Order of two Bloch levels at k = (1, 0, 0) in a body-centred orthorhombic lattice with space group Ibca

A particle in the infinite continuum has H = −∇² + V, with

V = −0.8 C₁ − 1.5 C₂ + 1.5 C₃
C₁ = cos 2y
C₂ = sin 2x cos y sin z
C₃ = cos x sin y sin 2z

The coordinates are the phases bᵢ·r of the conventional cell's reciprocal basis, so ∇² = ∂x² + 1.5∂y² + 2∂z², with energies in units of ħ²b₁²/2m. Reciprocal vectors G = (h, j, l) have integer entries with h + j + l even, and |G|² = h² + 1.5j² + 2l².

At Bloch vector k = (1, 0, 0), sector A is even under (x, y, z) → (−x, y, z + π), and odd under (x + π, −y, z) and (−x + π, y, −z). Sector B is even under (−x + π, y, −z) and (x, y + π, −z), and odd under (x + π, −y, z). Bound their lowest levels, E_A and E_B, and Δ = E_B − E_A.

Bounds are rounded outwards (lower ones down, upper ones up). Percentages, and bounds on Δ for this V, come from the printed numbers.

Term by term V ≥ −(0.8×1 + 1.5×1 + 1.5×1) = −3.8, and subdividing the cell proves V ≥ v = −2.31.

Sector A has symmetrized waves of kinetic energy 1, 4.5, 7, …, of which eleven are needed.

function | kinetic energy t | mean square
f₁ = cos x | 1 | 1/2
f₂ = sin x cos y sin z | 4.5 | 1/8
f₃ = cos x cos 2y | 7 | 1/4
f₄ = sin y sin 2z | 9.5 | 1/4
f₅ = sin 3x cos y sin z | 12.5 | 1/8
f₆ = cos 2x sin y sin 2z | 13.5 | 1/8
f₇ = sin x cos 3y sin z | 16.5 | 1/8
f₈ = sin 3y sin 2z | 21.5 | 1/4
f₉ = sin 3x cos 3y sin z | 24.5 | 1/8
f₁₀ = cos x cos 4y | 25 | 1/4
f₁₁ = cos 2x sin 3y sin 2z | 25.5 | 1/8

C₁f₁ = f₃
C₂f₁ = (1/2) f₂ + (1/2) f₅
C₃f₁ = (1/2) f₄ + (1/2) f₆
Vf₁ = −0.75 f₂ − 0.8 f₃ + 0.75 f₄ − 0.75 f₅ + 0.75 f₆
C₁f₃ = (1/2) f₁ + (1/2) f₁₀
C₂f₃ = (1/4) f₂ + (1/4) f₅ + (1/4) f₇ + (1/4) f₉
C₃f₃ = −(1/4) f₄ − (1/4) f₆ + (1/4) f₈ + (1/4) f₁₁
Vf₃ = −0.4 f₁ − 0.375 f₂ − 0.375 f₄ − 0.375 f₅ − 0.375 f₆ − 0.375 f₇ + 0.375 f₈ − 0.375 f₉ − 0.4 f₁₀ + 0.375 f₁₁

So f₁ has energy θ = 1, and squared couplings (after normalization) w₂ = 0.75²/4 = 0.140625, w₃ = 0.8²/2 = 0.32, w₄ = 0.75²/2 = 0.28125, w₅ = 0.75²/4 = 0.140625 and w₆ = 0.75²/4 = 0.140625. Orthogonal to f₁ and f₃, H ≥ t + v ≥ 4.5 − 2.31 = 2.19. So E = 0.768 is a lower bound if the Schur complement of H − E on f₁ and f₃ is nonnegative. Each other function lowers that by at most the product of its couplings over t + v − E, which leaves 1/2 × [[a, b], [b, c]], with
a = 0.232 − 0.140625/1.422 − 0.28125/6.422 − 0.140625/9.422 − 0.140625/10.422 ≥ 0.0608
c = 3.116 − (9/256)/1.422 − 0.0703125/6.422 − (9/256)/9.422 − (9/256)/10.422 − (9/256)/13.422 − 0.0703125/18.422 − (9/256)/21.422 − 0.08/21.922 − (9/256)/22.422 ≥ 3.0599
|b| = |−0.4 − 0.0703125/1.422 + 0.140625/6.422 − 0.0703125/9.422 + 0.0703125/10.422| ≤ 0.4283
As a > 0 and ac ≥ b², E_A ≥ 0.768. From above, f₁ + u f₃ has energy (1 − 0.8 u + 3.5 u²)/(1 + 0.5 u²), and u = 0.13 gives E_A ≤ 0.948.

Sector B starts at t = 1, 4.5, 7, …, of which nine are needed.

function | t | mean square
g₁ = sin x | 1 | 1/2
g₂ = cos x cos y sin z | 4.5 | 1/8
g₃ = sin x cos 2y | 7 | 1/4
g₄ = cos 3x cos y sin z | 12.5 | 1/8
g₅ = sin 2x sin y sin 2z | 13.5 | 1/8
g₆ = cos x cos 3y sin z | 16.5 | 1/8
g₇ = cos 3x cos 3y sin z | 24.5 | 1/8
g₈ = sin x cos 4y | 25 | 1/4
g₉ = sin 2x sin 3y sin 2z | 25.5 | 1/8

C₁g₁ = g₃
C₂g₁ = (1/2) g₂ − (1/2) g₄
C₃g₁ = (1/2) g₅
Vg₁ = −0.75 g₂ − 0.8 g₃ + 0.75 g₄ + 0.75 g₅
C₁g₃ = (1/2) g₁ + (1/2) g₈
C₂g₃ = (1/4) g₂ − (1/4) g₄ + (1/4) g₆ − (1/4) g₇
C₃g₃ = −(1/4) g₅ + (1/4) g₉
Vg₃ = −0.4 g₁ − 0.375 g₂ + 0.375 g₄ − 0.375 g₅ − 0.375 g₆ + 0.375 g₇ − 0.4 g₈ + 0.375 g₉

Here θ = 1, and w₂ = 0.75²/4 = 0.140625, w₃ = 0.8²/2 = 0.32, w₄ = 0.75²/4 = 0.140625 and w₅ = 0.75²/4 = 0.140625. Keeping g₁ and g₃, with E = 0.803 below 4.5 − 2.31:
a = 0.197 − 0.140625/1.387 − 0.140625/9.387 − 0.140625/10.387 ≥ 0.067
c = 3.0985 − (9/256)/1.387 − (9/256)/9.387 − (9/256)/10.387 − (9/256)/13.387 − (9/256)/21.387 − 0.08/21.887 − (9/256)/22.387 ≥ 3.0565
|b| = |−0.4 − 0.0703125/1.387 − 0.0703125/9.387 + 0.0703125/10.387| ≤ 0.4515
As a > 0 and ac ≥ b², E_B ≥ 0.803. From above, g₁ + u g₃ has energy (1 − 0.8 u + 3.5 u²)/(1 + 0.5 u²), and u = 0.13 gives E_B ≤ 0.948.

So far −0.145 ≤ Δ ≤ 0.18, which leaves the order open. Now let P project on a sector's n functions of least kinetic energy, listed above or not. Ritz's upper bound ignores the rest. Schur's lower bound keeps the couplings to them, but lowers V to −2.31 among them. Aronszajn's lowers W = V + 2.31 ≥ 0 to WP(PWP)⁻¹PW, and also bounds the second level, which Temple's inequality needs.

sector | n | Ritz (upper) | Schur | Aronszajn | Temple | (upper − best lower)/splitting | time
A | 1 | 1.00 | 0.74 | 0.77 | 0.22 | 878% | 5 ms
A | 3 | 0.898 | 0.830 | 0.832 | 0.727 | 252% | 4 ms
A | 7 | 0.871 | 0.841 | 0.842 | 0.778 | 111% | 5 ms
A | 16 | 0.84680 | 0.84646 | 0.84646 | 0.84432 | 1.3% | 5 ms
A | 37 | 0.8464970 | 0.8464908 | 0.8464908 | 0.8464240 | 0.024% | 8 ms
A | 84 | 0.84649118 | 0.84649116 | 0.84649116 | 0.84649095 | 7.6×10⁻⁵% | 19 ms
B | 1 | 1.00 | 0.78 | 0.80 | 0.44 | 764% | 5 ms
B | 3 | 0.898 | 0.867 | 0.868 | 0.802 | 115% | 4 ms
B | 7 | 0.897 | 0.867 | 0.868 | 0.803 | 111% | 5 ms
B | 17 | 0.87291 | 0.87264 | 0.87265 | 0.87107 | 0.99% | 6 ms
B | 38 | 0.8726746 | 0.8726721 | 0.8726721 | 0.8726441 | 0.0095% | 8 ms
B | 85 | 0.87267234 | 0.87267233 | 0.87267233 | 0.87267226 | 3.8×10⁻⁵% | 19 ms

Hence 0.02618115 ≤ Δ ≤ 0.02618118, and A is lower. Among all the levels at this k (uncertified), E_A is band 1 and E_B is band 2.

First-order perturbation theory gives Δ = 0, missing the splitting. Second order gives 1 − 0.140625/3.5 − 0.32/6 − 0.28125/8.5 − 0.140625/11.5 − 0.140625/12.5 ≈ 0.8499 for A, which is provably too high, by about 13% of |Δ|. For B it gives 1 − 0.140625/3.5 − 0.32/6 − 0.140625/11.5 − 0.140625/12.5 ≈ 0.8830, which is provably too high, by about 39% of |Δ|.

By Hellmann–Feynman, ⟨C⟩ is a level's slope in that term's amplitude. Every term has mean 0 in f₁ and g₁. The means in the converged states are uncertified, and the last column is proved.

term | mean in state A | in state B | Δ without the term
C₁ | 0.14 | 0.14 | [0.0320, 0.0321]
C₂ | 0.08 | 0.09 | [0.0273, 0.0274]
C₃ | −0.05 | −0.01 | [−0.000001, 0.000001]